Casimir inequalities for a spin-2 Heisenberg strip with one site, one square and five heptagons per cell

Each site n ∈ ℤ has a spin Sₙ of length 2 (ħ = 1), and

H = Σₙ [Sₙ·Sₙ₊₃ + Sₙ·Sₙ₊₄].

Bound the ground-state energy per site, e, in exact rationals by adding angular momenta.

Bounds are rounded outwards (lower ones down, upper ones up), but a fraction's decimal after ≈ is rounded to the nearest. The gap and percentages come from the printed bounds, and the one after “at most” is rounded up.

Averaged over n, let x = ⟨Sₙ·Sₙ₊₃⟩ and y = ⟨Sₙ·Sₙ₊₄⟩, so that e = x + y. A block here is two groups of spins, with one coupling inside each and one between them. The pairs in a group of total length A add up to [A(A + 1) − Σs(s + 1)]/2, and groups of lengths A ≥ B have a scalar product in [−B(A + 1), AB]. A block's lowest level is a linear inequality on the means, and a linear program combines these.

Single bonds give x ≥ −6 and y ≥ −6, so e ≥ −6 − 6 = −12.

Blocks of three spins:
- S₅·(S₁ + S₂) ≥ −2×(4 + 1), so x + y ≥ −10 (the last optimum had −12).
Then e = (x + y) ≥ −10. An optimal point is x = −5, y = −5.

Blocks of four spins:
- S₅·(S₁ + S₂ + S₈) ≥ −2×(6 + 1), so 2x + y ≥ −14 (was −15).
- S₅·(S₁ + S₂ + S₉) ≥ −2×(6 + 1), so x + 2y ≥ −14 (was −15).
Then e = (1/3)(2x + y) + (1/3)(x + 2y) ≥ −14/3 − 14/3 = −28/3 ≈ −9.3333. An optimal point is x = −14/3, y = −14/3.

Blocks of five spins:
- S₅·(S₁ + S₂ + S₈ + S₉) ≥ −2×(8 + 1), so x + y ≥ −9 (was −28/3).
Then e = (x + y) ≥ −9. An optimal point is x = −5, y = −4. Such blocks of six gain nothing in x and y alone.

Bring in the uncoupled p = ⟨Sₙ·Sₙ₊₁⟩, q = ⟨Sₙ·Sₙ₊₆⟩, r = ⟨Sₙ·Sₙ₊₇⟩ and t = ⟨Sₙ·Sₙ₊₈⟩, which must cancel in the end:
- With S₁ + S₂ + S₈ + S₉ of length 0, 1, 2, 3, 4, 5, 6, 7 or 8, 4 S₅·(S₁ + S₂ + S₈ + S₉) + S₁·S₂ + S₁·S₈ + S₁·S₉ + S₂·S₈ + S₂·S₉ + S₈·S₉ is at least −12, −23, −33, −38, −42, −45, −47, −48 or −48, so 8x + 8y + 2p + q + 2r + t ≥ −48.
- With S₁ + S₃ + S₄ + S₈ of length 0, 1, 2, 3, 4, 5, 6, 7 or 8, −(S₂ + S₉)·(S₁ + S₃ + S₄ + S₈) + S₁·S₃ + S₁·S₄ + S₁·S₈ + S₃·S₄ + S₃·S₈ + S₄·S₈ is at least −12, −15, −17, −18, −18, −17, −15, −12 or −8, so x + y − 2p − 2q + r − t ≥ −18.
- Of the 25 choices of length for S₁ + S₉ and S₂ + S₈, −5 (S₁ + S₉)·(S₂ + S₈) + 3 S₁·S₉ + 5 S₂·S₈ is least at (0, 0), (4, 3) and (4, 4), the first giving 0 − 18 − 30 = −48, so −10p + 5q − 10r + 3t ≥ −48.
- With S₁ + S₂ of length 0, 1, 2, 3 or 4, −2 S₉·(S₁ + S₂) + S₁·S₂ is at least −6, −9, −11, −12 or −12, so p − 2r − 2t ≥ −12.
- S₁·S₈ ≤ 2×2, so r ≤ 4.
Then e = (59/514)(8x + 8y + 2p + q + 2r + t) + (21/257)(x + y − 2p − 2q + r − t) + (5/514)(−10p + 5q − 10r + 3t) + (8/257)(p − 2r − 2t) − (39/257)r ≥ −1416/257 − 378/257 − 120/257 − 96/257 − 156/257 = −2166/257 ≈ −8.4280. An optimal point is x = −916/257, y = −1250/257, p = 748/257, q = 552/257, r = 4, t = 888/257.

All two-group blocks of up to six among nine consecutive spins, with 8 unknowns, give e ≥ −495/59 ≈ −8.3898 from 7 inequalities, a separate certificate that is not printed. The uncoupled p, q, r and t were picked with hindsight, by trying subsets of the means in this program's certificate.

From above, take products of blocks in which two groups at full length are coupled to their least total spin. The projection theorem gives the moments, and a bond between blocks has their product. Periods of 1, 2, 3, 4 and 6 sites were searched.
- Single spins, repeated every six sites: point S₁, S₂, S₆ up and S₃, S₄, S₅ down. Then x = −4 and y = (−4×4 + 2×4)/6 = −4/3, so e ≤ −16/3 ≈ −5.3333.
- Pairs: nothing lower was found.
- Up to four spins: nothing lower was found.

Numerically, locally translation-invariant density matrices on 5 spins certify e ≥ −9.057 (1 s), and a matrix-product state of bond dimension 32 certifies e ≤ −7.768 (1 s). The gap between the rational bounds −495/59 (from all two-group blocks) and −16/3 is 3.06, about 39% of |e| ≈ 7.768. By the numerical bounds, the rational lower bound's own error is at most 21% of that gap.

The matrix-product state has x = −3.827, y = −3.941, p = 2.507, q = 1.977, r = 3.649 and t = 2.628 (uncertified). Its excess over −2166/257, which includes its own error, is the sum of each inequality's slack times its multiplier:

inequality | slack | multiplier | product
8x + 8y + 2p + q + 2r + t ≥ −48 | 2.773 | 59/514 | 0.318
x + y − 2p − 2q + r − t ≥ −18 | 2.285 | 21/257 | 0.187
−10p + 5q − 10r + 3t ≥ −48 | 4.209 | 5/514 | 0.041
p − 2r − 2t ≥ −12 | 1.953 | 8/257 | 0.061
r ≤ 4 | 0.351 | 39/257 | 0.053

These products, from the rounded means, add up to 0.660.

With coupling J on the y bonds, e = x + Jy. Keep to coupled pairs. Other blocks then matter too:
- S₄·(S₁ + S₇) ≥ −2×(4 + 1), so x ≥ −5.
- S₅·(S₁ + S₉) ≥ −2×(4 + 1), so y ≥ −5.

J | optimal x, y | e ≥
0 to 1 | −5, −4 | −5 − 4J
1 to 4 | −4, −5 | −4 − 5J